Raising a lower bound with T1 and T2 operators, a few at a time: two C–H σ bonds and one C–N σ bond of the molecule ON1CO1

The molecule CH₃NO₂ (SMILES ON1CO1, with its heavy atoms numbered from the left). Bond lengths in Å: N–C 1.41; C–H6, C–H7 1.09. We keep 6 electrons in 6 localized RHF/6-31G orbitals, and freeze the other 26. Filled in the mean field: 1 = σ(N–C), 2 = σ(C–H6), 3 = σ(C–H7). Empty: 4 = σ*(N–C), 5 = σ*(C–H6), 6 = σ*(C–H7).

Let a_p and b_p remove an up and a down electron from orbital p, and E_pq = a_p†a_q + b_p†b_q. Then H = Σ h_pq E_pq + ½ Σ (pq|rs) (E_pq E_rs − δ_qr E_ps) is defined by these rounded integrals, with h_pq = h_qp and (pq|rs) = (qp|rs) = (rs|pq). Any others are set to zero. That can drop small repulsion integrals, apart from their mean field, which we add to h. With that and the rounding, this H is only a model of the active space. Energies are in millihartree.
h11 = −3179, h22 = −3045, h33 = −3043, h44 = −2349, h55 = −2109, h66 = −2114, h12 = −122, h13 = −111, h14 = 293, h15 = −10, h16 = −7, h23 = −135, h24 = 25, h25 = −363, h26 = −10, h34 = 28, h35 = −11, h36 = −365, h45 = −8, h46 = −13, h56 = 13
(11|11) = 737, (11|22) = 399, (11|33) = 398, (11|44) = 651, (11|55) = 392, (11|66) = 393, (22|22) = 706, (22|33) = 411, (22|44) = 438, (22|55) = 645, (22|66) = 412, (33|33) = 705, (33|44) = 438, (33|55) = 410, (33|66) = 646, (44|44) = 634, (44|55) = 430, (44|66) = 431, (55|55) = 641, (55|66) = 409, (66|66) = 642
(12|12) = 16, (13|13) = 15, (14|14) = 172, (15|15) = 14, (16|16) = 14, (23|23) = 16, (24|24) = 28, (25|25) = 158, (26|26) = 21, (34|34) = 28, (35|35) = 21, (36|36) = 159, (45|45) = 23, (46|46) = 23, (56|56) = 20
(11|12) = 20, (11|13) = 16, (11|14) = 64, (11|24) = −39, (11|25) = 89, (11|26) = −19, (11|34) = −39, (11|35) = −18, (11|36) = 90, (11|45) = −15, (11|46) = −15, (11|56) = −30, (22|12) = 12, (22|14) = −99, (22|15) = 22, (22|16) = −17, (22|23) = 15, (22|25) = 11, (22|34) = 20, (22|35) = 29, (22|36) = 101, (22|46) = 31, (33|13) = 13, (33|14) = −98, (33|15) = −17, (33|16) = 20, (33|23) = 15, (33|24) = 21, (33|25) = 100, (33|26) = 29, (33|36) = 11, (33|45) = 34, (44|12) = 13, (44|13) = 11, (44|14) = 18, (44|24) = −24, (44|25) = 105, (44|26) = −11, (44|34) = −26, (44|35) = −10, (44|36) = 105, (44|56) = −25, (55|14) = −95, (55|15) = 17, (55|16) = −11, (55|25) = −15, (55|34) = 12, (55|35) = 22, (55|36) = 101, (55|46) = 23, (66|14) = −96, (66|15) = −11, (66|16) = 15, (66|24) = 13, (66|25) = 101, (66|26) = 22, (66|36) = −12, (66|45) = 26
(12|14) = −11, (12|15) = 12, (12|24) = −19, (12|45) = −15, (13|14) = −11, (13|16) = 12, (13|34) = −18, (13|46) = −15, (14|25) = −38, (14|36) = −39, (15|24) = −14, (15|45) = −16, (16|34) = −14, (16|46) = −16, (23|25) = 10, (23|26) = 15, (23|35) = 15, (23|36) = 10, (23|56) = 14, (24|26) = 12, (24|34) = 10, (24|45) = 21, (25|36) = 42, (26|35) = 13, (26|56) = 17, (34|35) = 12, (34|46) = 21, (35|56) = 17

E₀ is the lowest energy of this finite-basis H for 6 electrons with total spin 0. ⟨H⟩ is linear in the moments γ_pq = ⟨E_pq⟩ and Γ(pq|rs) = ⟨E_pq E_rs⟩ − δ_qr γ_ps, the spin-free one- and two-electron reduced density matrices (RDMs). As H is real, we can take the state to be real, with γ_pq = γ_qp and Γ(pq|rs) = Γ(rs|pq) = Γ(qp|sr). Minimizing ⟨H⟩ over all values of the moments that meet a chosen set of necessary conditions is a semidefinite program, and gives a lower bound (the variational 2-RDM method, or bootstrap).

Our operators are the excitations E_pq, the triplet excitations M_pq = √6 b_p†a_q, the singlet pairs S_pq = b_q a_p + b_p a_q, the triplet pairs T_pq = √6 a_q a_p, the hole pairs S† and T†, and c_p = √2 a_p and c†. The square roots only clear fractions. Averaging a state over all directions of its spin leaves γ and Γ unchanged, so we always do so, for trial states too. Then γ and Γ determine the averages of our operators' products, through ⟨a_p†a_q⟩ = γ_pq/2, ⟨a_p†b_r†b_s a_q⟩ = [2Γ(pq|rs) + Γ(ps|rq)]/6 and ⟨a_p†a_r†a_s a_q⟩ = [Γ(pq|rs) − Γ(ps|rq)]/6, and the same with a and b exchanged.

The N-representability conditions that we impose are:
- Sum rules, two for the number of electrons and one for the total spin: Σ γ_pp = 6, Σ_r Γ(pq|rr) = 5γ_pq and Σ_r Γ(pr|rq) = −γ_pq.
- The square O†O has ⟨O†O⟩ ≥ 0 for every real combination O of the operators in a chosen basis, so that their moment matrix ⟨A†B⟩ is positive semidefinite. It has a block for each type of operator, and the constant 1 counts as type E. Complete blocks give the P (S, T), Q (S†, T†) and G (E, M) conditions.

For a cubic operator O, the three-body terms cancel in the anticommutator {O†, O} = O†O + OO†, which we take as its square. So ⟨{O†, O}⟩ ≥ 0 is one more condition on the same moments (Erdahl). Cubic operators in the basis get blocks of their own, with entries ⟨{A†, B}⟩. The blocks Ec and Ma hold the products E_pq c_r (spin 1/2) and M_pq a_r (spin 3/2), and if complete they give the T2 condition. Sc and Ta hold S_pq c_r (spin 1/2) and T_pq a_r (spin 3/2), and give T1. Not all are independent, as S_pq c_r + S_qr c_p + S_rp c_q = 0. As in the T2′ condition, block Ec can also take linear operators L′ and L″, through ⟨(O + L′)†(O + L′) + (O + L″)(O + L″)†⟩ ≥ 0. We still write this as ⟨{O†, O}⟩, counting L′ and L″ among O's terms and marking them, as in c1′ and c1″.

This H is small enough to diagonalize, so we do that first. To make a trial state, we take the main kets of the exact lowest state, and optimize and round their amplitudes. This trial state, which we don't normalize, gives an upper bound. In its kets, pq creates the singlet pair a_p†b_q† + a_q†b_p†, and pp creates a_p†b_p†.
ψ = 1000|11 22 33⟩ − 93|22 33 44⟩ − 88|11 22 66⟩ − 88|11 33 55⟩ − 19|11 25 36⟩ − 12|11 22 44⟩ − 12|11 33 44⟩ − 11|12 33 45⟩ − 11|13 22 46⟩ − 10|11 26 35⟩ + 9|22 44 66⟩ + 9|33 44 55⟩ − 8|11 22 55⟩ − 8|11 33 66⟩ + 8|11 55 66⟩ − 6|11 22 45⟩ − 6|11 33 46⟩ + 6|14 22 36⟩ + 6|14 25 33⟩ − 5|11 23 55⟩ − 5|11 23 66⟩ − 5|14 22 33⟩ + 4|11 23 44⟩ − 4|12 33 44⟩ − 4|12 33 55⟩ − 4|13 22 44⟩ − 4|13 22 66⟩ − 4|22 33 55⟩ − 4|22 33 66⟩ − 3|11 22 36⟩ − 2|14 36 55⟩ + 2|25 36 44⟩ + |11 44 55⟩ + |11 44 66⟩ + |12 45 66⟩ − |14 25 66⟩ − |16 34 55⟩ + |22 33 45⟩ + |22 36 44⟩ + |25 33 44⟩ + |26 35 44⟩
Its energy is U ≈ −11699.725, and its correlation energy, counted from its first ket, is 52. The orbitals hold 1.98, 1.98, 1.98, 0.02, 0.02 and 0.02 electrons. By the gap we mean U minus the lower bound, and by a gain or loss a rise or fall of the lower bound. We also use E₀ to judge our progress and decide when to stop.

We start with every linear and quadratic operator in the basis. The bound is then −11704.45.

At each step we look for single operators or small groups that would rule out the current minimizer, and shortlist them, mainly by cheap estimates that use ψ. We try each candidate by solving again, and keep the one that raises the bound most per operator. Those that we show or work through are picked afterwards: the winner, and a sample that favours large gains and violations. Choices are made before rounding, and ties or very near ties are broken arbitrarily. Gains, losses and computed bounds follow from the rounded gaps, so a very small gain or loss shows as zero. Moments, matrix entries, weights and other diagnostics are each rounded from unrounded values, so they can disagree in the last digits, or show as zero when small. Numbers are computed in floating point unless they are called proved. Proved bounds are rounded outwards, and the windows between them come from the printed numbers, as do percentages. By the minimizer we mean the optimal moments, taken near their analytic centre if they aren't unique.

The dual solution is a certificate: it writes ⟨H⟩ as the bound plus nonnegative terms, such as weighted squares. A term's slack is its value in ψ, so the slacks add up to the gap and show where the bound, or ψ, falls short. In a tight certificate, an operator's square can therefore have a large weight only if the operator nearly annihilates ψ. A certificate's split into squares isn't unique, so squares that we quote in different places can come from different splits.

Step 1. The gap is 4.72. We try 42 candidates, and show 4.
Slack in each block or other part of the certificate, leaving out any that rounds to zero: E 2.62, M 0.94, S 0.38, S† 0.50, T 0.10, T† 0.18.
Terms with most slack, taking at most one from each block: the square of E33 + 0.97 E66 + 0.53 E11 − 2.99 + … with weight 222 has 0.7; the square of M33 − 0.98 M22 + 0.64 M66 − 0.61 M55 + … with weight 33 has 0.42.
The off-diagonal moments that lower the minimizer's energy most, relative to ψ, are Γ(36|36) = −0.188 (−0.174 in ψ; coefficient 159 in ⟨H⟩, counting every term with this moment), Γ(25|25) = −0.187 (−0.174 in ψ; coefficient 158 in ⟨H⟩) and Γ(14|14) = −0.195 (−0.184 in ψ; coefficient 172 in ⟨H⟩).
Gains from some candidates: M12a4 and M22a5 → 0.24; M13a4 and M33a6 → 0.24; S34c1 → 0.01; T13a4 and T13a6 → 0.06.
A larger group can help where its members can't. So when progress is slow, we may also add many of a block's operators at once, and repeatedly drop those that the certificate needs least. Of the groups along the way that are small enough for one step (never over 14) and keep over 15% of the gain that the pruning starts with, we take the one that gains most per operator. Blocks that are hardly violated or lack fewer than four operators are left out. A dash means that the operators added gain too little to be worth pruning, or that pruning left no such group. In blocks Ec, Ma and Sc the pruning starts from only 64 of the missing operators.
block | lowest eigenvalue if complete | missing operators | gain from all | group left by pruning | its gain | per operator
Ec | −0.016 | 228 | 4.60 | E11c4, E22c4, E22c5, E22c6, E24c2, E26c2, E33c4, E33c6, E34c3, E35c2, c4″, c5″, c6″ | 0.19 | 0.015
Ma | −0.013 | 90 | 4.08 | M41a4, M42a5, M43a6, M52a4, M63a4 | 0.64 | 0.13
Sc | −0.016 | 90 | 4.02 | S22c3, S44c2, S44c3, S45c1, S45c2, S46c1, S46c3, S55c1, S55c2, S55c3, S56c2, S56c3, S66c1, S66c3 | 1.64 | 0.12
Ta | −0.0049 | 20 | 0.34 | T12a4, T12a5, T13a4, T13a6 | 0.16 | 0.040
We keep M41a4, M42a5, M43a6, M52a4 and M63a4.

Step 2. The gap is 4.08. We try 33 candidates, and show 4.
Gains from some candidates: M11a4 → 0.04; M25a6 → 0.16; M35a6 → 0.15; S22c6 and S23c5 → 0.08.
We again add many operators at once and prune them. In blocks Ec, Ma and Sc the pruning starts from only 64 of the missing operators.
block | lowest eigenvalue if complete | missing operators | gain from all | group left by pruning | its gain | per operator
Ec | −0.019 | 228 | 3.96 | – | – | –
Ma | −0.015 | 85 | 3.44 | M51a5, M52a5, M52a6, M53a6, M61a6, M62a6, M63a5 | 0.68 | 0.10
Sc | −0.018 | 90 | 3.38 | S33c2, S44c2, S44c3, S45c1, S45c2, S46c1, S46c2, S46c3, S55c1, S55c2, S56c3, S66c1, S66c2, S66c3 | 1.07 | 0.076
Ta | −0.0051 | 20 | 0.31 | – | – | –
We keep M25a6, which takes two electrons from σ*(C–H6) and σ*(C–H7) and puts one into σ(C–H6).

If a square averages to −v at the minimizer, forcing it up to zero should raise the bound by about kv²/2, where k is its stiffness. A new operator often gains more than that, since it allows other squares too. One extra solve gives the stiffness of every square: 1/k = gᵀ(∇²Φ)⁻¹g, where g is the gradient of that average with respect to the independent moments, and Φ = −μ Σ log det is the interior-point solver's barrier, summed over the blocks and scalar inequalities, at the central path's point with μ = gap/200.

Step 3. The gap is 3.92. We try 31 candidates, and show 8.
(a) The minimizer has Γ(44|66) = 0.008 (0.001 in ψ) and Γ(55|66) = 0.008 (0.001 in ψ). For A = M43a6 and B = M53a6,
⟨{A†, A}⟩ = 3γ44 − 2Γ(33|44) + Γ(33|66) − Γ(34|43) − Γ(36|63) − 2Γ(44|66) − Γ(46|64) = 0.0010
⟨{A†, B}⟩ = 3γ45 − 2Γ(33|45) − Γ(34|53) − 2Γ(45|66) − Γ(46|65) = 0.0030, ⟨{B†, B}⟩ = 3γ55 − 2Γ(33|55) + Γ(33|66) − Γ(35|53) − Γ(36|63) − 2Γ(55|66) − Γ(56|65) = 0.0013
So O = A − B has ⟨{O†, O}⟩ = −0.0037, against 0.0035 in ψ.
Adding M53a6 would give the enlarged matrix the lowest eigenvalue −0.0030, whose eigenvector's square has stiffness 8400, which suggests a gain of 0.04. It gains 0.16.
(b) The minimizer has Γ(44|66) = 0.008 (0.001 in ψ). For A = M43a6 and B = M35a6,
⟨{A†, A}⟩ = 3γ44 − 2Γ(33|44) + Γ(33|66) − Γ(34|43) − Γ(36|63) − 2Γ(44|66) − Γ(46|64) = 0.0010
⟨{A†, B}⟩ = −3Γ(34|35) = 0.138, ⟨{B†, B}⟩ = 3γ33 − 2Γ(33|55) − 2Γ(33|66) − Γ(35|53) − Γ(36|63) + Γ(55|66) − Γ(56|65) = 5.90
So O = A − 0.02B has ⟨{O†, O}⟩ = −0.0022, against 0.0035 in ψ.
Adding M35a6 would give eigenvalue −0.0033 and stiffness 39000, so we expect 0.21. It gains 0.24.
Gains from other candidates: E62c5 → 0.01; M12a5 → 0.02; M24a5 → 0.02; M24a6 → 0.14; S13c6 and S33c4 → 0.09; S35c2 → 0.02.
We keep M35a6, which takes two electrons from σ*(C–H6) and σ*(C–H7) and puts one into σ(C–H7).

Step 4. The gap is 3.68. We try 31 candidates, and show 10.
The minimizer has Γ(22|66) = 0.0307 (0.0336 in ψ) and γ66 = 0.0197 (0.0177 in ψ). For A = S26c3,
⟨{A†, A}⟩ = 4 − 2γ22 − 2γ33 − 2γ66 + Γ(22|33) + 2Γ(22|66) + 2Γ(26|62) + Γ(33|66) = −0.0025
So O = A has ⟨{O†, O}⟩ = −0.0025, against 0.0012 in ψ.
Adding S26c3 would give eigenvalue −0.0025 and stiffness 6200, so we expect 0.02. It gains 0.03.
Other candidates:
add | lowest eigenvector of the enlarged matrix | eigenvalue −v | eigenvector's square in ψ | k | kv²/2 | gain
E53c6 | E53c6 | −0.0019 | 0.0020 | 6800 | 0.01 | 0.02
M21a4 | 0.8 M41a4 + 0.6 M21a4 + 0.1 M63a4 + 0.1 M52a4 + … | −0.0023 | 0.0012 | 6800 | 0.02 | 0.04
M24a5 | M42a5 − 0.1 M41a4 − 0.03 M63a4 − 0.016 M24a5 + … | −0.00070 | 0.0024 | 52000 | 0.01 | 0.04
M24a6 | M43a6 − 0.1 M41a4 + 0.09 M63a4 − 0.021 M24a6 + … | −0.0025 | 0.0038 | 47000 | 0.15 | 0.21
M34a5 | M42a5 + 0.09 M52a4 − 0.06 M41a4 − 0.021 M34a5 + … | −0.0025 | 0.0038 | 48000 | 0.15 | 0.21
M34a6 | M43a6 − 0.1 M41a4 − 0.03 M52a4 − 0.016 M34a6 + … | −0.00068 | 0.0023 | 53000 | 0.01 | 0.03
M51a5 | 0.8 M51a5 − 0.4 M41a4 − 0.3 M52a4 − 0.3 M42a5 + … | −0.0028 | 0.0024 | 5300 | 0.02 | 0.04
M53a6 | 0.8 M53a6 + 0.5 M41a4 − 0.3 M43a6 + 0.2 M42a5 + … | −0.0025 | 0.0016 | 7500 | 0.02 | 0.13
M61a6 | 0.8 M61a6 − 0.4 M41a4 − 0.3 M63a4 − 0.3 M43a6 + … | −0.0030 | 0.0025 | 5400 | 0.02 | 0.05
We keep M24a6, which takes two electrons from σ*(N–C) and σ*(C–H7) and puts one into σ(C–H6).

Step 5. The gap is 3.47. We try 31 candidates, and show 13.
(a) The minimizer has Γ(55|66) = 0.008 (0.001 in ψ) and Γ(33|45) = −0.0020 (0.0005 in ψ; coefficient 68 in ⟨H⟩). For A = M53a6 and B = M43a6,
⟨{A†, A}⟩ = 3γ55 − 2Γ(33|55) + Γ(33|66) − Γ(35|53) − Γ(36|63) − 2Γ(55|66) − Γ(56|65) = 0.0001
⟨{A†, B}⟩ = 3γ45 − 2Γ(33|45) − Γ(34|53) − 2Γ(45|66) − Γ(46|65) = 0.0035, ⟨{B†, B}⟩ = 3γ44 − 2Γ(33|44) + Γ(33|66) − Γ(34|43) − Γ(36|63) − 2Γ(44|66) − Γ(46|64) = 0.004
So O = A − 0.6B has ⟨{O†, O}⟩ = −0.0027, against 0.0024 in ψ.
Adding M53a6 would give eigenvalue −0.0030 and stiffness 5700, so we expect 0.03. It gains 0.11.
(b) The minimizer has Γ(22|66) = 0.0309 (0.0336 in ψ) and γ66 = 0.0195 (0.0177 in ψ). For A = S26c3,
⟨{A†, A}⟩ = 4 − 2γ22 − 2γ33 − 2γ66 + Γ(22|33) + 2Γ(22|66) + 2Γ(26|62) + Γ(33|66) = −0.0028
So O = A has ⟨{O†, O}⟩ = −0.0028, against 0.0012 in ψ.
Adding S26c3 would give eigenvalue −0.0028 and stiffness 5900, so we expect 0.02. It gains 0.03.
(c) The minimizer has Γ(66|66) = 0.0180 (0.0157 in ψ) and Γ(46|64) = −0.0027 (0.0005 in ψ; coefficient 23 in ⟨H⟩). For A = M61a6, B = M41a4 and C = M63a4,
⟨{A†, A}⟩ = 3γ66 − Γ(11|66) − 2Γ(16|61) − 3Γ(66|66) = 0.0043
⟨{A†, B}⟩ = −Γ(44|66) − 2Γ(46|64) = −0.0015, ⟨{B†, B}⟩ = 3γ44 − Γ(11|44) − 2Γ(14|41) − 3Γ(44|44) = 0.004
⟨{A†, C}⟩ = Γ(13|64) − Γ(14|63) = 0.0244, ⟨{B†, C}⟩ = −2Γ(13|64) − Γ(14|63) = −0.016, ⟨{C†, C}⟩ = 3γ66 + Γ(33|44) − 2Γ(33|66) − Γ(34|43) − Γ(36|63) − 2Γ(44|66) − Γ(46|64) = 0.100
So O = A − 0.5B − 0.3C has ⟨{O†, O}⟩ = −0.0036, against 0.0034 in ψ.
Adding M61a6 would give eigenvalue −0.0030 and stiffness 4600, so we expect 0.02. It gains 0.05.
Gains from other candidates: E53c6 → 0.02; M11a4 → 0.09; M21a4 → 0.04; M32a4 → 0.03; M51a4 → 0.04; M51a5, M61a6 and M62a5 → 0.27; M52a5 → 0.10; M62a5 → 0.10; M63a6 → 0.11; S35c2 → 0.02.
We keep M53a6, which takes two electrons from σ(C–H7) and σ*(C–H7) and puts one into σ*(C–H6). Since M53a6 takes an electron from the nearly empty σ*(C–H7), and its adjoint takes an electron from the nearly empty σ*(C–H6), both nearly annihilate ψ, and its square averages to only 0.0024 there. The new certificate has M53a6 in the square of M41a4 + 0.53 M42a5 + 0.32 M53a6 − 0.19 M43a6 + …, with weight 120, and its cross terms with M53a6 supply 29 of the coefficient 68 of Γ(33|45) in ⟨H⟩.

Step 6. The gap is 3.36. We try 31 candidates, and show 13.
Slack by part: E 1.64, M 0.43, S 0.24, S† 0.25, T 0.02, T† 0.12, Ma 0.66.
(a) The minimizer has Γ(66|66) = 0.0182 (0.0157 in ψ) and Γ(55|66) = 0.007 (0.001 in ψ). For A = M63a6, B = M53a6 and C = M25a6,
⟨{A†, A}⟩ = 3γ66 − Γ(33|66) − 2Γ(36|63) − 3Γ(66|66) = 0.0013
⟨{A†, B}⟩ = 3γ56 − 2Γ(33|56) − Γ(35|63) − 3Γ(56|66) = 0.0026, ⟨{B†, B}⟩ = 3γ55 − 2Γ(33|55) + Γ(33|66) − Γ(35|53) − Γ(36|63) − 2Γ(55|66) − Γ(56|65) = 0.0041
⟨{A†, C}⟩ = −Γ(25|36) − 2Γ(26|35) = 0.084, ⟨{B†, C}⟩ = −3Γ(25|35) = −0.03, ⟨{C†, C}⟩ = 3γ22 − 2Γ(22|55) − 2Γ(22|66) − Γ(25|52) − Γ(26|62) + Γ(55|66) − Γ(56|65) = 5.90
So O = A − 0.5B − 0.02C has ⟨{O†, O}⟩ = −0.0019, against 0.0028 in ψ.
Adding M63a6 would give eigenvalue −0.0026 and stiffness 12000, so we expect 0.04. It gains 0.14.
(b) The minimizer has Γ(55|55) = 0.0177 (0.0157 in ψ) and Γ(15|51) = −0.0155 (−0.0174 in ψ; coefficient 14 in ⟨H⟩). For A = M51a5 and B = M52a4,
⟨{A†, A}⟩ = 3γ55 − Γ(11|55) − 2Γ(15|51) − 3Γ(55|55) = 0.0038
⟨{A†, B}⟩ = Γ(12|54) − Γ(14|52) = 0.0239, ⟨{B†, B}⟩ = 3γ55 + Γ(22|44) − 2Γ(22|55) − Γ(24|42) − Γ(25|52) − 2Γ(44|55) − Γ(45|54) = 0.096
So O = A − 0.2B has ⟨{O†, O}⟩ = −0.0019, against 0.0027 in ψ.
Adding M51a5 would give eigenvalue −0.0032 and stiffness 6000, so we expect 0.03. It gains 0.06.
(c) The minimizer has Γ(33|55) = 0.030 (0.034 in ψ) and γ55 = 0.0192 (0.0177 in ψ). For A = S35c2,
⟨{A†, A}⟩ = 4 − 2γ22 − 2γ33 − 2γ55 + Γ(22|33) + Γ(22|55) + 2Γ(33|55) + 2Γ(35|53) = −0.0027
So O = A has ⟨{O†, O}⟩ = −0.0027, against 0.0011 in ψ.
Adding S35c2 would give eigenvalue −0.0027 and stiffness 6300, so we expect 0.02. It gains 0.03.
Gains from other candidates: M11a4 → 0.09; M12a5 → 0.03; M13a6, M41a6 and M63a6 → 0.26; M31a4 → 0.03; M34a5 → 0.08; M41a6 and M63a6 → 0.19; M51a5, M61a6 and M62a5 → 0.29; M52a5 → 0.09; M61a6 → 0.05; M62a6 → 0.04.
We keep M63a6, which takes two electrons from σ(C–H7) and σ*(C–H7) and puts one into σ*(C–H7).

Step 7. The gap is 3.22. We try 49 candidates, and show 9.
(a) The minimizer has Γ(44|55) = 0.008 (0.001 in ψ). For A = M42a5, B = M52a4, C = M25a6 and D = M34a5,
⟨{A†, A}⟩ = 3γ44 − 2Γ(22|44) + Γ(22|55) − Γ(24|42) − Γ(25|52) − 2Γ(44|55) − Γ(45|54) = 0.00261
⟨{A†, B}⟩ = −3Γ(45|45) = −0.0095, ⟨{B†, B}⟩ = 3γ55 + Γ(22|44) − 2Γ(22|55) − Γ(24|42) − Γ(25|52) − 2Γ(44|55) − Γ(45|54) = 0.095
⟨{A†, C}⟩ = 3Γ(24|26) = −0.0815, ⟨{B†, C}⟩ = 0, ⟨{C†, C}⟩ = 3γ22 − 2Γ(22|55) − 2Γ(22|66) − Γ(25|52) − Γ(26|62) + Γ(55|66) − Γ(56|65) = 5.90
⟨{A†, D}⟩ = −3Γ(24|34) = 0.071, ⟨{B†, D}⟩ = 3Γ(25|35) = 0.03, ⟨{C†, D}⟩ = 2Γ(23|46) + Γ(26|43) = 0.00, ⟨{D†, D}⟩ = 3γ33 − 2Γ(33|44) − 2Γ(33|55) − Γ(34|43) − Γ(35|53) + Γ(44|55) − Γ(45|54) = 5.85
So O = A + 0.1B + 0.014C − 0.01D has ⟨{O†, O}⟩ = −0.00036, against 0.0020 in ψ.
Adding M34a5 would give eigenvalue −0.00086 and stiffness 110000, so we expect 0.04. It gains 0.08.
(b) The minimizer has Γ(66|66) = 0.0175 (0.0157 in ψ) and Γ(16|61) = −0.0152 (−0.0174 in ψ; coefficient 14 in ⟨H⟩). For A = M61a6 and B = M63a4,
⟨{A†, A}⟩ = 3γ66 − Γ(11|66) − 2Γ(16|61) − 3Γ(66|66) = 0.0050
⟨{A†, B}⟩ = Γ(13|64) − Γ(14|63) = 0.0243, ⟨{B†, B}⟩ = 3γ66 + Γ(33|44) − 2Γ(33|66) − Γ(34|43) − Γ(36|63) − 2Γ(44|66) − Γ(46|64) = 0.097
So O = A − 0.25B has ⟨{O†, O}⟩ = −0.0011, against 0.0031 in ψ.
Adding M61a6 would give eigenvalue −0.0029 and stiffness 3700, so we expect 0.02. It gains 0.02.
(c) The minimizer has Γ(55|66) = 0.007 (0.001 in ψ) and Γ(22|46) = −0.0021 (0.0009 in ψ; coefficient 62 in ⟨H⟩). For A = M62a5 and B = M42a5,
⟨{A†, A}⟩ = 3γ66 + Γ(22|55) − 2Γ(22|66) − Γ(25|52) − Γ(26|62) − 2Γ(55|66) − Γ(56|65) = 0.0012
⟨{A†, B}⟩ = 3γ46 − 2Γ(22|46) − Γ(24|62) − Γ(45|56) − 2Γ(46|55) = 0.0034, ⟨{B†, B}⟩ = 3γ44 − 2Γ(22|44) + Γ(22|55) − Γ(24|42) − Γ(25|52) − 2Γ(44|55) − Γ(45|54) = 0.0026
So O = A − 0.8B has ⟨{O†, O}⟩ = −0.0026, against 0.0029 in ψ.
Adding M62a5 would give eigenvalue −0.0023 and stiffness 7000, so we expect 0.02. It gains 0.09.
Gains from other candidates: M11a4 → 0.07; M23a6 and M61a6 → 0.06; M51a5 → 0.06; M52a5 → 0.08; S35c2 → 0.03; T12a5, T13a4 and T23a5 → 0.02.
We keep M62a5, which takes two electrons from σ(C–H6) and σ*(C–H6) and puts one into σ*(C–H7). Since M62a5 takes an electron from the nearly empty σ*(C–H6), and its adjoint takes an electron from the nearly empty σ*(C–H7), both nearly annihilate ψ, and its square averages to only 0.0024 there. The new certificate has M62a5 in the square of M41a4 + 0.33 M43a6 + 0.3 M62a5 − 0.22 M42a5 + …, with weight 124, and its cross terms with M62a5 supply 32 of the coefficient 62 of Γ(22|46) in ⟨H⟩.

Step 8. The gap is 3.13. We try 31 candidates, and show 10.
Off the diagonal, the energy is lowered most by Γ(36|36) = −0.182 (−0.174 in ψ; coefficient 159 in ⟨H⟩), Γ(14|14) = −0.191 (−0.184 in ψ; coefficient 172 in ⟨H⟩) and Γ(25|25) = −0.182 (−0.174 in ψ; coefficient 158 in ⟨H⟩).
add | eigenvector | −v | in ψ | k | kv²/2 | gain
M13a6 | 0.6 M13a6 − 0.5 M63a6 + 0.4 M43a6 + 0.3 M53a6 + … | −0.0019 | 0.0021 | 10000 | 0.02 | 0.07
M32a5, M41a5, M52a5 | 0.8 M52a5 − 0.4 M62a5 − 0.2 M32a5 − 0.2 M43a6 + … | −0.0046 | 0.0011 | 9100 | 0.10 | 0.19
M34a5 | 0.9 M42a5 − 0.3 M63a6 − 0.2 M41a4 − 0.012 M34a5 + … | −0.00087 | 0.0018 | 120000 | 0.05 | 0.08
M41a5, M52a5 | 0.9 M52a5 − 0.4 M62a5 − 0.2 M43a6 + 0.1 M41a5 + … | −0.0042 | 0.0010 | 9800 | 0.09 | 0.17
M41a6 | 0.8 M63a6 − 0.5 M42a5 − 0.3 M41a4 + 0.1 M41a6 + … | −0.0010 | 0.00092 | 42000 | 0.02 | 0.05
M51a5 | 0.8 M51a5 − 0.4 M41a4 − 0.3 M52a4 − 0.2 M62a5 + … | −0.0044 | 0.0021 | 4400 | 0.04 | 0.06
M52a5 | 0.8 M52a5 − 0.4 M62a5 − 0.4 M43a6 − 0.2 M41a4 + … | −0.0024 | 0.0018 | 11000 | 0.03 | 0.12
M52a6 | 0.6 M63a6 − 0.6 M62a5 − 0.4 M41a4 − 0.2 M52a6 + … | −0.00063 | 0.0015 | 37000 | 0.01 | 0.02
M61a6 | 0.8 M61a6 − 0.3 M63a4 − 0.3 M43a6 − 0.3 M53a6 + … | −0.0031 | 0.0025 | 4800 | 0.02 | 0.04
S22c5, S26c5 | 0.9 S26c5 − 0.3 S22c5 | −0.0019 | 0.0019 | 5900 | 0.01 | 0.01
We keep M52a5, which takes two electrons from σ(C–H6) and σ*(C–H6) and puts one into σ*(C–H6).

Step 9. The gap is 3.01. We try 48 candidates, and show 11.
(a) The minimizer has Γ(44|55) = 0.008 (0.001 in ψ). For A = M42a5, B = M52a4, C = M25a6 and D = M34a5,
⟨{A†, A}⟩ = 3γ44 − 2Γ(22|44) + Γ(22|55) − Γ(24|42) − Γ(25|52) − 2Γ(44|55) − Γ(45|54) = 0.00243
⟨{A†, B}⟩ = −3Γ(45|45) = −0.0100, ⟨{B†, B}⟩ = 3γ55 + Γ(22|44) − 2Γ(22|55) − Γ(24|42) − Γ(25|52) − 2Γ(44|55) − Γ(45|54) = 0.094
⟨{A†, C}⟩ = 3Γ(24|26) = −0.072, ⟨{B†, C}⟩ = 0, ⟨{C†, C}⟩ = 3γ22 − 2Γ(22|55) − 2Γ(22|66) − Γ(25|52) − Γ(26|62) + Γ(55|66) − Γ(56|65) = 5.90
⟨{A†, D}⟩ = −3Γ(24|34) = 0.069, ⟨{B†, D}⟩ = 3Γ(25|35) = 0.03, ⟨{C†, D}⟩ = 2Γ(23|46) + Γ(26|43) = 0.00, ⟨{D†, D}⟩ = 3γ33 − 2Γ(33|44) − 2Γ(33|55) − Γ(34|43) − Γ(35|53) + Γ(44|55) − Γ(45|54) = 5.85
So O = A + 0.1B + 0.01C − 0.01D has ⟨{O†, O}⟩ = −0.00034, against 0.0017 in ψ.
Adding M34a5 would give eigenvalue −0.00084 and stiffness 110000, so we expect 0.04. It gains 0.07.
(b) The minimizer has Γ(56|65) = −0.0019 (0.0004 in ψ; coefficient 20 in ⟨H⟩) and γ66 = 0.0193 (0.0177 in ψ). For A = S56c3, B = S12c5 and C = S66c2,
⟨{A†, A}⟩ = 4 − 2γ33 − 2γ55 − 2γ66 + Γ(33|55) + Γ(33|66) + 2Γ(55|66) + 2Γ(56|65) = 0.0038
⟨{A†, B}⟩ = −Γ(13|26) − Γ(16|23) = −0.0013, ⟨{B†, B}⟩ = 4 − 2γ11 − 2γ22 − 2γ55 + 2Γ(11|22) + Γ(11|55) + 2Γ(12|21) + Γ(22|55) = 0.003
⟨{A†, C}⟩ = 2Γ(23|65) = −0.0243, ⟨{B†, C}⟩ = −2Γ(16|56) = 0.000, ⟨{C†, C}⟩ = 8 − 4γ22 − 8γ66 + 4Γ(22|66) + 4Γ(66|66) = 0.118
So O = A + 0.3B + 0.2C has ⟨{O†, O}⟩ = −0.0017, against 0.0018 in ψ.
Adding S12c5, S56c3 and S66c2 would give eigenvalue −0.0015 and stiffness 7300, so we expect 0.01. They gain 0.00.
Gains from other candidates: M11a4 → 0.06; M14a5 → 0.06; M14a6 → 0.06; M41a5 → 0.05; M51a5 → 0.03; M61a6 → 0.04; S26c5, S55c3 and S66c3 → 0.02; S26c5 and S66c3 → 0.01; T13a4, T23a5 and T34a6 → 0.01.
We keep M34a5, which takes two electrons from σ*(N–C) and σ*(C–H6) and puts one into σ(C–H7).

Step 10. The gap is 2.936. We try 48 candidates, and show 12.
(a) The minimizer has Γ(16|22) = 0.017 (0.000 in ψ; coefficient −34 in ⟨H⟩) and γ15 = 0.0029 (0.0000 in ψ; coefficient −20 in ⟨H⟩). For A = M12a5, B = M52a5 and C = M62a5,
⟨{A†, A}⟩ = 3γ11 − 2Γ(11|22) − 2Γ(11|55) − Γ(12|21) − Γ(15|51) + Γ(22|55) − Γ(25|52) = 0.0030
⟨{A†, B}⟩ = 3γ15 − Γ(12|25) − 2Γ(15|22) − 3Γ(15|55) = 0.0035, ⟨{B†, B}⟩ = 3γ55 − Γ(22|55) − 2Γ(25|52) − 3Γ(55|55) = 0.0026
⟨{A†, C}⟩ = 3γ16 − Γ(12|26) − Γ(15|56) − 2Γ(16|22) − 2Γ(16|55) = −0.0025, ⟨{B†, C}⟩ = 3γ56 − 2Γ(22|56) − Γ(25|62) − 3Γ(55|56) = 0.0002, ⟨{C†, C}⟩ = 3γ66 + Γ(22|55) − 2Γ(22|66) − Γ(25|52) − Γ(26|62) − 2Γ(55|66) − Γ(56|65) = 0.005
So O = A − 0.9B + 0.4C has ⟨{O†, O}⟩ = −0.0025, against 0.0052 in ψ.
Adding M12a5 would give eigenvalue −0.0022 and stiffness 8300, so we expect 0.020. It gains 0.066.
(b) The minimizer has Γ(44|55) = 0.008 (0.001 in ψ). For A = M42a5, B = M24a5, C = M25a6 and D = M34a5,
⟨{A†, A}⟩ = 3γ44 − 2Γ(22|44) + Γ(22|55) − Γ(24|42) − Γ(25|52) − 2Γ(44|55) − Γ(45|54) = 0.00282
⟨{A†, B}⟩ = −3Γ(24|24) = 0.118, ⟨{B†, B}⟩ = 3γ22 − 2Γ(22|44) − 2Γ(22|55) − Γ(24|42) − Γ(25|52) + Γ(44|55) − Γ(45|54) = 5.89
⟨{A†, C}⟩ = 3Γ(24|26) = −0.071, ⟨{B†, C}⟩ = 2Γ(22|46) + Γ(24|62) + Γ(45|56) − Γ(46|55) = 0.00, ⟨{C†, C}⟩ = 3γ22 − 2Γ(22|55) − 2Γ(22|66) − Γ(25|52) − Γ(26|62) + Γ(55|66) − Γ(56|65) = 5.90
⟨{A†, D}⟩ = −3Γ(24|34) = 0.045, ⟨{B†, D}⟩ = 3γ23 − 2Γ(23|44) − 2Γ(23|55) − Γ(24|43) − Γ(25|53) = 0.01, ⟨{C†, D}⟩ = 2Γ(23|46) + Γ(26|43) = 0.00, ⟨{D†, D}⟩ = 3γ33 − 2Γ(33|44) − 2Γ(33|55) − Γ(34|43) − Γ(35|53) + Γ(44|55) − Γ(45|54) = 5.85
So O = A − 0.02B + 0.01C − 0.01D has ⟨{O†, O}⟩ = −0.00069, against 0.0021 in ψ.
Adding M24a5 would give eigenvalue −0.0011 and stiffness 35000, so we expect 0.021. It gains 0.056.
Gains from other candidates: M13a6 → 0.056; M14a6 → 0.062; M23a6 → 0.020; M34a6 → 0.055; M44a5 → 0.013; M51a5 → 0.036; M53a5 → 0.012; M61a6 → 0.041; S13c6 and S33c4 → 0.016; S35c6, S55c2 and S66c2 → 0.021.
We keep M12a5, which takes two electrons from σ(C–H6) and σ*(C–H6) and puts one into σ(N–C).

Step 11. The gap is 2.870. We try 48 candidates, and show 10.
add | eigenvector | −v | in ψ | k | kv²/2 | gain
M13a6 | 0.5 M43a6 + 0.5 M13a6 − 0.5 M63a6 + 0.3 M42a5 + … | −0.0013 | 0.0018 | 19000 | 0.016 | 0.071
M21a2 | 0.7 M41a4 + 0.5 M21a2 + 0.4 M42a5 + 0.2 M62a5 + … | −0.0010 | 0.0013 | 16000 | 0.008 | 0.018
M21a5, M22a4 | 0.9 M22a4 + 0.3 M62a5 − 0.2 M21a5 − 0.2 M12a5 + … | −0.0022 | 0.0026 | 6100 | 0.015 | 0.020
M24a5 | 0.9 M42a5 − 0.3 M63a6 + 0.1 M43a6 − 0.021 M24a5 + … | −0.0011 | 0.0019 | 36000 | 0.022 | 0.057
M33a6 | 0.5 M63a6 + 0.5 M33a6 + 0.5 M41a4 − 0.4 M42a5 + … | −0.00052 | 0.0020 | 50000 | 0.007 | 0.031
M61a4 | 0.7 M41a4 + 0.6 M61a4 − 0.3 M63a6 + 0.2 M42a5 + … | −0.0014 | 0.0011 | 19000 | 0.019 | 0.066
M61a6 | 0.8 M61a6 − 0.4 M41a4 − 0.3 M63a4 − 0.3 M53a6 + … | −0.0039 | 0.0024 | 3600 | 0.027 | 0.034
S24c5, S26c5 | 0.9 S26c5 + 0.4 S24c5 | −0.0030 | 0.0013 | 5400 | 0.024 | 0.019
T12a4, T13a4, T13a6 | 0.7 T13a4 − 0.6 T13a6 − 0.5 T12a4 | −0.0027 | 0.0013 | 4600 | 0.017 | 0.015
T12a4, T24a5 | 0.8 T24a5 + 0.6 T12a4 | −0.0016 | 0.0015 | 8000 | 0.010 | 0.010
We keep M13a6, which takes two electrons from σ(C–H7) and σ*(C–H7) and puts one into σ(N–C).

Step 12. The gap is 2.799. We try 48 candidates, and show 10.
Terms with most slack: the square of E33 + 0.94 E66 − 0.5 E32 − 2.77 + … with weight 114 has 0.6; the square of M43a6 − 0.89 M42a5 − 0.45 M52a5 + 0.41 M63a6 + … with weight 73 has 0.29.
add | eigenvector | −v | in ψ | k | kv²/2 | gain
M14a5 | 0.6 M42a5 + 0.5 M52a5 − 0.4 M43a6 + 0.012 M14a5 + … | −0.00063 | 0.0011 | 120000 | 0.024 | 0.057
M14a6 | 0.6 M63a6 + 0.5 M43a6 − 0.4 M42a5 + 0.013 M14a6 + … | −0.00068 | 0.0011 | 100000 | 0.023 | 0.061
M22a3 | 0.7 M22a3 + 0.4 M43a6 + 0.4 M63a6 − 0.3 M62a5 + … | −0.0032 | 0.0021 | 5600 | 0.029 | 0.038
M32a3 | 0.7 M32a3 − 0.4 M42a5 − 0.3 M52a5 + 0.3 M53a6 + … | −0.0032 | 0.0022 | 5800 | 0.030 | 0.040
M34a6 | 0.9 M43a6 − 0.3 M52a5 + 0.2 M13a6 − 0.02 M34a6 + … | −0.00093 | 0.0018 | 41000 | 0.018 | 0.050
M41a6 | 0.8 M63a6 − 0.4 M42a5 − 0.3 M41a4 + 0.1 M41a6 + … | −0.0011 | 0.00086 | 37000 | 0.022 | 0.052
M52a6 | 0.7 M63a6 − 0.4 M62a5 − 0.3 M41a4 − 0.2 M52a6 + … | −0.00095 | 0.0019 | 33000 | 0.015 | 0.027
M61a4 | 0.7 M41a4 + 0.6 M61a4 − 0.2 M63a6 + 0.2 M42a5 + … | −0.0015 | 0.0012 | 16000 | 0.018 | 0.067
S34c6, S35c6 | 0.9 S35c6 + 0.5 S34c6 | −0.0028 | 0.0013 | 5300 | 0.021 | 0.017
T13a4, T23a5, T34a6 | 0.7 T34a6 + 0.6 T13a4 − 0.4 T23a5 | −0.0022 | 0.0010 | 7500 | 0.018 | 0.015
We keep M61a4, which takes two electrons from σ(N–C) and σ*(N–C) and puts one into σ*(C–H7). The new certificate has M61a4 in the square of M42a5 + 0.83 M41a4 − 0.8 M43a6 − 0.64 M63a6 + 0.34 M61a4 + …, with weight 58, and its cross terms with M61a4 supply −26 of the coefficient −30 of Γ(13|46) in ⟨H⟩.

Step 13. The gap is 2.732. We try 48 candidates, and show 9.
add | eigenvector | −v | in ψ | k | kv²/2 | gain
M14a6 | 0.6 M63a6 + 0.5 M43a6 − 0.3 M42a5 + 0.014 M14a6 + … | −0.00083 | 0.0010 | 98000 | 0.034 | 0.075
M31a3, M32a5, M51a5 | 0.7 M51a5 − 0.3 M31a3 + 0.3 M32a5 − 0.3 M62a5 + … | −0.0054 | 0.0019 | 3600 | 0.052 | 0.068
M32a3 | 0.7 M32a3 − 0.4 M52a5 + 0.3 M53a6 − 0.3 M42a5 + … | −0.0033 | 0.0022 | 5900 | 0.032 | 0.038
M51a5 | 0.8 M51a5 − 0.4 M62a5 − 0.3 M41a4 − 0.3 M52a4 + … | −0.0034 | 0.0023 | 3400 | 0.020 | 0.020
M52a6 | 0.7 M63a6 − 0.6 M62a5 − 0.2 M13a6 − 0.2 M52a6 + … | −0.0012 | 0.0020 | 28000 | 0.020 | 0.032
M61a6 | 0.8 M61a6 − 0.4 M41a4 − 0.3 M53a6 − 0.3 M63a4 + … | −0.0022 | 0.0025 | 3500 | 0.008 | 0.008
S22c5, S26c3, S33c5 | 0.7 S26c3 + 0.7 S22c5 − 0.1 S33c5 | −0.0020 | 0.0021 | 11000 | 0.022 | 0.022
S35c6 | S35c6 | −0.0013 | 0.0017 | 6500 | 0.005 | 0.005
T12a5, T14a5, T14a6 | 0.7 T12a5 + 0.5 T14a6 − 0.4 T14a5 | −0.0021 | 0.0011 | 5100 | 0.011 | 0.008
We keep M14a6, which takes two electrons from σ*(N–C) and σ*(C–H7) and puts one into σ(N–C).

Step 14. The gap is 2.657. We try 48 candidates, and show 8.
(a) The minimizer has Γ(44|55) = 0.008 (0.001 in ψ). For A = M42a5, B = M24a5, C = M25a6 and D = M34a5,
⟨{A†, A}⟩ = 3γ44 − 2Γ(22|44) + Γ(22|55) − Γ(24|42) − Γ(25|52) − 2Γ(44|55) − Γ(45|54) = 0.00250
⟨{A†, B}⟩ = −3Γ(24|24) = 0.115, ⟨{B†, B}⟩ = 3γ22 − 2Γ(22|44) − 2Γ(22|55) − Γ(24|42) − Γ(25|52) + Γ(44|55) − Γ(45|54) = 5.89
⟨{A†, C}⟩ = 3Γ(24|26) = −0.061, ⟨{B†, C}⟩ = 2Γ(22|46) + Γ(24|62) + Γ(45|56) − Γ(46|55) = 0.00, ⟨{C†, C}⟩ = 3γ22 − 2Γ(22|55) − 2Γ(22|66) − Γ(25|52) − Γ(26|62) + Γ(55|66) − Γ(56|65) = 5.90
⟨{A†, D}⟩ = −3Γ(24|34) = 0.045, ⟨{B†, D}⟩ = 3γ23 − 2Γ(23|44) − 2Γ(23|55) − Γ(24|43) − Γ(25|53) = 0.01, ⟨{C†, D}⟩ = 2Γ(23|46) + Γ(26|43) = 0.00, ⟨{D†, D}⟩ = 3γ33 − 2Γ(33|44) − 2Γ(33|55) − Γ(34|43) − Γ(35|53) + Γ(44|55) − Γ(45|54) = 5.86
So O = A − 0.02B + 0.01C − 0.01D has ⟨{O†, O}⟩ = −0.00068, against 0.0021 in ψ.
Adding M24a5 would give eigenvalue −0.0013 and stiffness 32000, so we expect 0.027. It gains 0.062.
(b) The minimizer has Γ(33|55) = 0.029 (0.034 in ψ) and γ55 = 0.0189 (0.0177 in ψ). For A = S35c6, B = S12c5 and C = S22c4,
⟨{A†, A}⟩ = 4 − 2γ33 − 2γ55 − 2γ66 + 2Γ(33|55) + Γ(33|66) + 2Γ(35|53) + Γ(55|66) = −0.0016
⟨{A†, B}⟩ = −Γ(13|26) − Γ(16|23) = −0.0012, ⟨{B†, B}⟩ = 4 − 2γ11 − 2γ22 − 2γ55 + 2Γ(11|22) + Γ(11|55) + 2Γ(12|21) + Γ(22|55) = 0.0044
⟨{A†, C}⟩ = 0, ⟨{B†, C}⟩ = 2Γ(12|54) = 0.027, ⟨{C†, C}⟩ = 8 − 8γ22 − 4γ44 + 4Γ(22|22) + 4Γ(22|44) = 0.12
So O = A + 0.8B − 0.2C has ⟨{O†, O}⟩ = −0.0045, against 0.0033 in ψ.
Adding S12c5, S22c4 and S35c6 would give eigenvalue −0.0026 and stiffness 7600, so we expect 0.026. They gain 0.023, and separately they gain 0.000, 0.000 and 0.007.
Gains from other candidates: E26c3, E33c5 and E35c3 → 0.017; M14a5 → 0.056; M31a4 → 0.021; M32a3 → 0.043; M41a5 → 0.050; M51a5 → 0.022.
We keep M24a5, which takes two electrons from σ*(N–C) and σ*(C–H6) and puts one into σ(C–H6). To see why M42a5 and M24a5 go together, note that (M42a5)†|11 33 44⟩ = −(M24a5)†|11 22 33⟩. These kets have amplitudes −12 and 1000 in ψ, so they cancel in the adjoint of M42a5 − 0.012 M24a5. Its square averages to 0.0017 in ψ, against 0.0025 for M42a5 alone.

In tables, O combines the new operators, and perhaps some already in the basis, so that its square has a negative average at the minimizer.

Steps 15 to 36, showing only what we keep:
step | gap | add | O | ⟨{O†, O}⟩ | in ψ | gain
15 | 2.595 | M34a6 | M43a6 − 0.3 M52a5 − 0.02 M34a6 − 0.015 M35a6 − 0.01 M24a6 | −0.00050 | 0.0022 | 0.059
16 | 2.536 | M51a4 | M41a4 + 0.7 M51a4 + 0.14 M52a4 + 0.1 M63a4 | −0.0015 | 0.0016 | 0.056
17 | 2.480 | M52a6 | M62a5 − M63a6 + 0.3 M52a6 − 0.01 M24a5 | −0.0015 | 0.0037 | 0.060
18 | 2.420 | M41a6 | M61a4 + 0.2 M41a6 − 0.2 M62a5 − 0.02 M14a6 | −0.00074 | 0.0023 | 0.106
19 | 2.314 | M14a5 | M42a5 + M52a5 + 0.02 M14a5 − 0.015 M24a5 + 0.013 M35a6 + 0.01 M25a6 | −0.00020 | 0.0022 | 0.053
20 | 2.261 | M63a5 | M52a5 − 0.5 M43a6 − 0.3 M53a6 − 0.24 M63a5 − 0.1 M63a4 + 0.01 M14a5 | −0.00029 | 0.0022 | 0.051
21 | 2.210 | M41a5 | M52a5 + 0.8 M51a4 − 0.4 M53a6 + 0.3 M41a5 − 0.15 M63a5 − 0.02 M14a5 | −0.0010 | 0.0020 | 0.045
22 | 2.165 | M33a6 | M63a6 + 0.5 M33a6 + 0.4 M43a6 − 0.12 M52a6 + 0.1 M41a6 + 0.07 M63a4 | −0.00071 | 0.0013 | 0.046
23 | 2.119 | M31a4 | M41a4 + 0.7 M31a4 + 0.4 M51a4 + 0.1 M52a4 + 0.1 M63a4 | −0.0028 | 0.0018 | 0.046
24 | 2.073 | M42a6 | (no short one found with round coefficients and a sizeable violation) | – | – | 0.036
25 | 2.037 | M51a6 | (no short one found with round coefficients and a sizeable violation) | – | – | 0.045
26 | 1.992 | M43a5 | M42a5 + M43a6 − 0.8 M53a6 − 0.7 M62a5 − 0.4 M43a5 − 0.34 M42a6 | −0.00044 | 0.0056 | 0.036
27 | 1.956 | M23a6 | M23a6 − 0.7 M43a6 − 0.7 M63a6 − 0.1 M41a6 | −0.0029 | 0.0046 | 0.037
28 | 1.919 | M61a5 | (no short one found with round coefficients and a sizeable violation) | – | – | 0.037
29 | 1.882 | M22a6 | M23a6 + 0.7 M22a6 − 0.4 M13a6 + 0.1 M42a6 | −0.0030 | 0.0081 | 0.034
30 | 1.848 | M22a5 | M52a5 + 0.4 M22a5 + 0.3 M23a6 + 0.15 M22a6 + 0.14 M41a5 − 0.13 M63a5 | −0.00011 | 0.0013 | 0.034
31 | 1.814 | M44a5 | (no short one found with round coefficients and a sizeable violation) | – | – | 0.030
32 | 1.784 | M21a4 | (no short one found with round coefficients and a sizeable violation) | – | – | 0.033
33 | 1.751 | M65a6 | M65a6 − 0.9 M23a6 − 0.5 M44a5 − 0.2 M22a6 − 0.1 M61a5 | −0.0020 | 0.0042 | 0.032
34 | 1.719 | M45a6 | (no short one found with round coefficients and a sizeable violation) | – | – | 0.039
35 | 1.680 | M53a4 | (no short one found with round coefficients and a sizeable violation) | – | – | 0.034
36 | 1.646 | M55a6 | M55a6 + 0.7 M23a6 − 0.6 M13a6 + 0.6 M22a6 + 0.4 M43a6 + 0.2 M51a6 | −0.00068 | 0.0077 | 0.030

Step 37. The gap is 1.616. We try 50 candidates, and show 4.
Terms with most slack: the square of E33 + 0.96 E66 + 0.57 E11 − 3.03 + … with weight 97 has 0.21; the square of M41a4 + 0.48 M23a6 + 0.45 M51a4 + 0.43 M61a4 + … with weight 48 has 0.13; the square of T14† − 0.45 T25† − 0.37 T36† + 0.13 T24† + … with weight 76 has 0.12.
Off the diagonal, the energy is lowered most by Γ(22|35) = −0.017 (0.000 in ψ; coefficient 58 in ⟨H⟩), Γ(11|24) = 0.012 (0.000 in ψ; coefficient −78 in ⟨H⟩) and Γ(25|33) = −0.005 (−0.001 in ψ; coefficient 200 in ⟨H⟩).
Gains from some candidates: M22a3, M32a5, M32a6 and M33a5 → 0.115; M61a6 → 0.016; T12a4, T13a4 and T13a6 → 0.012; T15a6, T24a5, T25a6 and T35a6 → 0.019.
We again add many operators at once and prune them. In blocks Ec and Sc the pruning starts from only 64 of the missing operators.
block | lowest eigenvalue if complete | missing operators | gain from all | group left by pruning | its gain | per operator
Ec | −0.013 | 228 | 1.496 | – | – | –
Ma | −0.0076 | 50 | 0.978 | M11a4, M11a6, M12a4, M13a4, M21a5, M22a4, M23a5, M31a6, M32a5, M32a6, M33a4, M41a2, M41a3, M52a3 | 0.522 | 0.037
Sc | −0.0087 | 90 | 0.970 | S22c3, S22c5, S33c2, S44c2, S45c2, S46c3, S55c1, S55c2, S55c3, S56c2, S56c3, S66c1, S66c2, S66c3 | 0.110 | 0.0079
Ta | −0.0034 | 20 | 0.143 | T12a4, T12a5, T13a4, T13a6, T23a5, T23a6, T25a6, T35a6 | 0.090 | 0.011
We keep M11a4, M11a6, M12a4, M13a4, M21a5, M22a4, M23a5, M31a6, M32a5, M32a6, M33a4, M41a2, M41a3 and M52a3.

At steps 7, 16 and 29 we also tried adding many operators at once and pruning them, but got no better small group. With 54 operators added, the bound is −11700.819 and the gap is 1.094. We stop here to keep the program small.

To judge what completing one block would gain, we can add up kv²/2 over the negative eigenvectors that it would have at the last minimizer:
block | lowest eigenvalue | Σ kv²/2 | gain
Ec | −0.0067 | 2.5 | 0.974
Ma | −0.0031 | 0.36 | 0.456
Sc | −0.0046 | 0.68 | 0.501
Ta | −0.0021 | 0.091 | 0.064
Completing every cubic block would leave a gap of 0.120.

The sum-of-squares certificate for the conditions that we chose, rounded to rational numbers and verified in exact arithmetic, proves E₀ ≥ −11700.819. These are some of its main squares:
weight | operator | slack
330 | E25 + 0.24 E36 − 0.19 E14 + 0.1 E52 + … | 0.06
90 | M43a6 − 0.54 M52a5 + 0.4 M41a4 + 0.35 M42a5 + … | 0.06
80 | M22a5 − 0.75 M65a6 + 0.68 M44a5 − 0.36 M23a6 + … | 0.12
77 | M42a5 − 0.71 M63a6 + 0.45 M52a5 + 0.26 M41a4 + … | 0.08
60 | M11a6 + 0.93 M22a6 + 0.32 M33a4 + 0.27 M31a4 + … | 0.09
52 | M41a4 − 0.53 M11a4 + 0.46 M62a5 + 0.42 M53a6 + … | 0.05
Note that E25|11 33 55⟩ = E52|11 22 33⟩. These kets have amplitudes −88 and 1000 in ψ, so they cancel in E25 + 0.088 E52. Its square averages to 0.0027 in ψ, against 0.018 for E25 alone.

With the trial state, we have proved −11700.819 ≤ E₀ ≤ −11699.725, a window of 1.094, or 2.1% of ψ's correlation energy. Our earlier diagonalization gave E₀ ≈ −11699.814, so the lower bound is off by 1.005 and the upper by 0.089.